Band bottom of a hexagonal array of antidots with space group P3m1

A particle in the infinite continuum has H = −∇²/(4π²) + V. The cell is spanned by two unit vectors 120° apart and a perpendicular one of length 0.8. With centres in fractional coordinates, V = 3 in a ball of radius 0.21 centred at (1/3, 2/3, 0); V = 3 in a ball of radius 0.1 centred at (0, 0, 2/3); and V = 0 elsewhere. Bound its least energy E₀.

Bounds are rounded outwards (lower ones down, upper ones up), and each term in a sum's upper bound is rounded up. Percentage widths come from the printed numbers.

The balls fill f = (4π/3)×0.21³/(0.8×√3/2) ≈ 0.055992 and (4π/3)×0.1³/(0.8×√3/2) ≈ 0.006046 of the cell. So ⟨V⟩ ≈ 0.186114, its variance is σ² ≈ 0.5237, and 0 ≤ E₀ ≤ 0.1862. Wave vectors are listed in the reciprocal basis, so exp(2πi G·r) is periodic for integers G = (h, j, l), and |G|² = (4/3)[h² + hj + j² + 1.171875l²]. The ground state is periodic, and every wave but the constant has kinetic energy t = |G|² ≥ 4/3. Temple's bound is ⟨V⟩ − σ²/(4/3 − ⟨V⟩) ≥ −0.271, no better than min V. Capping all those t at 4/3 lowers H to 4/3 + V minus 4/3 times the projector on the constant. So E is a lower bound if 4/3 + V − E is positive, with harmonic mean at least 4/3. At E = 0.058 that mean is 1/(0.055992/(4/3 + 2.942) + 0.006046/(4/3 + 2.942) + 0.937962/(4/3 − 0.058)) ≈ 1.33338.

The Fourier coefficients are V(G) = Σ V f F S, where F = 3(sin x − x cos x)/x³ at x = 2π|G| × radius, and S is the mean of exp(−2πi G·r) over the centres. Let w sum |V(G)|² over a set of equivalent G, so that by Parseval the w total σ². Off the constant, H ≥ t, so by the Schur complement any E below 4/3 with Σ w/(t − E) ≤ ⟨V⟩ − E is a lower bound. Try E = 0.0071, with F and w calculated from unrounded values:

G | count | t | x | F | S | w | w/(t − 0.0071) ≤
(1, 0, 0) | 6 | 4/3 | 1.52, 0.73 | 0.786, 0.948 | −0.5 − 0.866i, 1 | 0.09282 | 0.06999
(0, 0, 1) | 2 | 1.5625 | 1.65, 0.79 | 0.753, 0.940 | 1, −0.5 + 0.866i | 0.028275 | 0.01818
(1, 0, 1) | 6 | 139/48 | 2.25, 1.07 | 0.579, 0.890 | −0.5 − 0.866i, −0.5 + 0.866i | 0.04883 | 0.01691
(0, 1, 1) | 6 | 139/48 | 2.25, 1.07 | 0.579, 0.890 | −0.5 + 0.866i, −0.5 + 0.866i | 0.077075 | 0.02669
(1, 1, 0) | 6 | 4 | 2.64, 1.26 | 0.456, 0.851 | 1, 1 | 0.05084 | 0.01274
(2, 0, 0) | 6 | 16/3 | 3.05, 1.45 | 0.332, 0.805 | −0.5 + 0.866i, 1 | 0.01502 | 0.00283
(1, 1, 1) | 12 | 5.5625 | 3.11, 1.48 | 0.313, 0.797 | 1, −0.5 + 0.866i | 0.02648 | 0.00477
(0, 0, 2) | 2 | 6.25 | 3.30, 1.57 | 0.259, 0.774 | 1, −0.5 − 0.866i | 0.00296 | 0.00048

The remaining 0.1814, or 35% of σ², has t ≥ 331/48 and adds at most 0.02634. The total, 0.17893, is under ⟨V⟩ − E ≥ 0.17901, so E₀ ≥ 0.0071, which is worse than 0.058.

Now keep all waves below t = Λ, and write [g] for a function's matrix in them. Schur's bound subtracts ([V²] − [V]²)/(Λ − E) from [V]. Capping the kinetic energy at Λ replaces [V] by [1/(Λ + V − E)]⁻¹ − Λ + E, since a positive g is at least [1/g]⁻¹. Either way, E is a lower bound if t plus that matrix has no eigenvalue below E.

waves | Λ | Ritz (upper) | Schur | capped | width/(⟨V⟩ − E₀) | time
1 | 4/3 | 0.19 | −0.17 | 0.05 | 166% | 3 ms
21 | 4 | 0.112 | 0.076 | 0.088 | 28% | 5 ms
47 | 6.90 | 0.106 | 0.091 | 0.094 | 14% | 9 ms
149 | 14.1 | 0.1032 | 0.0981 | 0.0987 | 5.3% | 59 ms
393 | 26.9 | 0.1018 | 0.1002 | 0.1003 | 1.8% | 0.6 s
977 | 148/3 | 0.10158 | 0.10092 | 0.10094 | 0.76% | 8.1 s

So 0.10094 ≤ E₀ ≤ 0.10158. The table's percentages take ⟨V⟩ − E₀ as 0.084534. From 149 waves on, the width falls about as Λ^−1.6. The Ritz state has kinetic energy 0.044, and 1.5% and 0.41% of its weight in the two sets of balls, which fill 5.6% and 0.60%.

Second-order perturbation theory has Σw/t ≈ 0.06962 + 0.01810 + 0.01686 + 0.02662 + 0.01271 + 0.00282 + 0.00476 + 0.00047, plus at most 0.02631. Its energy, in [0.0078, 0.0342], is provably too low.

At other strengths:

V scaled by | ⟨V⟩ | capped, one wave | E₀ from 393 waves
−1 | −0.1861 | −1.8043 | [−0.694, −0.681]
0.25 | 0.0465 | 0.0302 | [0.03817, 0.03833]
1 | 0.1861 | 0.0580 | [0.1003, 0.1018]
4 | 0.7445 | 0.0748 | [0.1767, 0.1847]